The hyperfine ground state of an organic radical with 21 nuclei

A spin 1/2, S₁, has H = Σ A S₁·I (model values, MHz) with 4 × ²H (I = 1, A = 24), 6 × ¹³C (I = 1/2, A = 12), 1 × ¹³C (I = 1/2, A = 6), 1 × ²H (I = 1, A = 1), 4 × ¹H (I = 1/2, A = −3), 2 × ¹H (I = 1/2, A = −4) and 3 × ¹⁴N (I = 1, A = −30). Bound the lowest energy E₀.

Bounds are rounded outwards (lower ones down, upper ones up), term by term in the sums for δ. Errors come from the printed bounds.

E₀ is at least the sum of the minima of H's parts, and for spins a ≤ b a dot product lies between −a(b+1) and ab. Nucleus by nucleus, E₀ ≥ −4×24×(1/2)×(1 + 1) − 6×12×(1/2)×(1/2 + 1) − 6×(1/2)×(1/2 + 1) − 1×(1/2)×(1 + 1) − 4×3×(1/2)×(1/2) − 2×4×(1/2)×(1/2) − 3×30×(1/2)×1 = −205.5.

Call the groups' total spins S₂ to S₈. A star of bonds has no sign problem, so by Perron–Frobenius the ground state has each at its largest size, K = 4×1 = 4 for S₂, 6×1/2 = 3 for S₃, 1/2 for S₄, 1 for S₅, 4×1/2 = 2 for S₆, 2×1/2 = 1 for S₇ and 3×1 = 3 for S₈. Lieb–Mattis gives its total spin, S = |4 + 3 + 1/2 + 1 − 2 − 1 − 3 − 1/2| = 2. The collinear state gives E₀ ≤ −(1/2)×(24×4 + 12×3 + 6×1/2 + 1×1 + 3×2 + 4×1 + 30×3) = −118, and group by group E₀ ≥ −24×(1/2)×(4 + 1) − 12×(1/2)×(3 + 1) − 6×(1/2)×(1/2 + 1) − 1×(1/2)×(1 + 1) − 3×(1/2)×2 − 4×(1/2)×1 − 30×(1/2)×3 = −139.5.

Slice the couplings into nested layers, each with one coupling to a sum of spins S(…):
  12 S₁·S₂ ≥ −12×(1/2)×(4 + 1) = −30
  6 S₁·S(2,3) ≥ −6×(1/2)×(7 + 1) = −24
  5 S₁·S(2,3,4) ≥ −5×(1/2)×(15/2 + 1) = −21.25
  S₁·S(2,3,4,5) ≥ −1×(1/2)×(17/2 + 1) = −4.75
  −3 S₁·S₆ ≥ −3×(1/2)×2 = −3
  −4 S₁·S₇ ≥ −4×(1/2)×1 = −2
  −30 S₁·S₈ ≥ −30×(1/2)×3 = −45
So E₀ ≥ −130.

The negative couplings give at least −50, and the positive ones can be treated better. For spin 1/2 and A > 0 the ground state has every group up and the central spin down, mixed with single flip-flops. Its energy is −ΣAK/2 − δ, where the secular equation reads δ = Σ A²K/(2ΣAK + 2δ − A). Here 2ΣAK = 272 and A²K = 24²×4 = 2304, 12²×3 = 432, 6²×1/2 = 18, 1²×1 = 1. The right side falls with δ, so upper and lower bounds alternate, starting from half the largest A:
  δ ≤ 12 gives δ ≥ 2304/272 + 432/284 + 18/290 + 1/295 ≥ 8.47 + 1.52 + 0.06 + 0.003 = 10.053
  δ ≥ 10.053 gives δ ≤ 2304/268.106 + 432/280.106 + 18/286.106 + 1/291.106 ≤ 8.6 + 1.55 + 0.07 + 0.004 = 10.224
  δ ≤ 10.224 gives δ ≥ 2304/268.448 + 432/280.448 + 18/286.448 + 1/291.448 ≥ 8.582 + 1.54 + 0.062 + 0.003 = 10.187
  δ ≥ 10.187 gives δ ≤ 2304/268.374 + 432/280.374 + 18/286.374 + 1/291.374 ≤ 8.586 + 1.541 + 0.063 + 0.004 = 10.194
So E₀ ≥ −50 − (272/4 + 10.194) = −128.194.

From above, couple spins of sizes a and b to c (a ⊗ b → c), step by step. In a coupled state Sᵢ acts as gᵢS(X) (projection theorem), with g = 1 at first. Joining X to Y adds the energy G times the product S(X)·S(Y), where G = Σ A gᵢgⱼ over the bonds between them:
  Align S(1,6,7,8) to 13/2: g = 1/13 for spin 1/2, 2/13 for spin 1, 4/13 for spin 2 and 6/13 for spin 3, inner bonds −3×1 − 4×0.5 − 30×1.5 = −50.
  Align S(2,3,4) to 15/2: g = 1/15 for spin 1/2, 2/5 for spin 3 and 8/15 for spin 4.
  S(1,6,7,8) with S(2,3,4), 13/2 ⊗ 15/2 → 1: product (2 − 48.75 − 63.75)/2 = −55.25, G = 24×(1/13)×(8/15) + 12×(1/13)×(2/5) + 6×(1/15)×(1/13) = 18/13, energy −76.5; g scales by (48.75 − 55.25)/2 = −13/4 and 17/4.
  S(1,2,3,4,6,7,8) with S₅, 1 ⊗ 1 → 2: product (6 − 2 − 2)/2 = 1, G = 1×(−1/4) = −0.25, energy −0.25.
So E₀ ≤ −50 − 76.5 − 0.25 = −126.75, with S = 2.

Diagonalizing 6448 states certifies −127.713 ≤ E₀ ≤ −127.712 MHz. Measured from the upper end, and relative to the 9.712 that it gains below the collinear state, the errors are 801% for nuclei, 121% for groups, 24% for layers, 5.0% for δ and 9.9% for the coupled state. At total Sᶻ = 2, ⟨Sᶻ⟩ ≈ −0.297 for S₁, 2.614 for S₂, 2.088 for S₃, 0.374 for S₄, 0.934 for S₅, −1.268 for S₆, −0.629 for S₇ and −1.816 for S₈.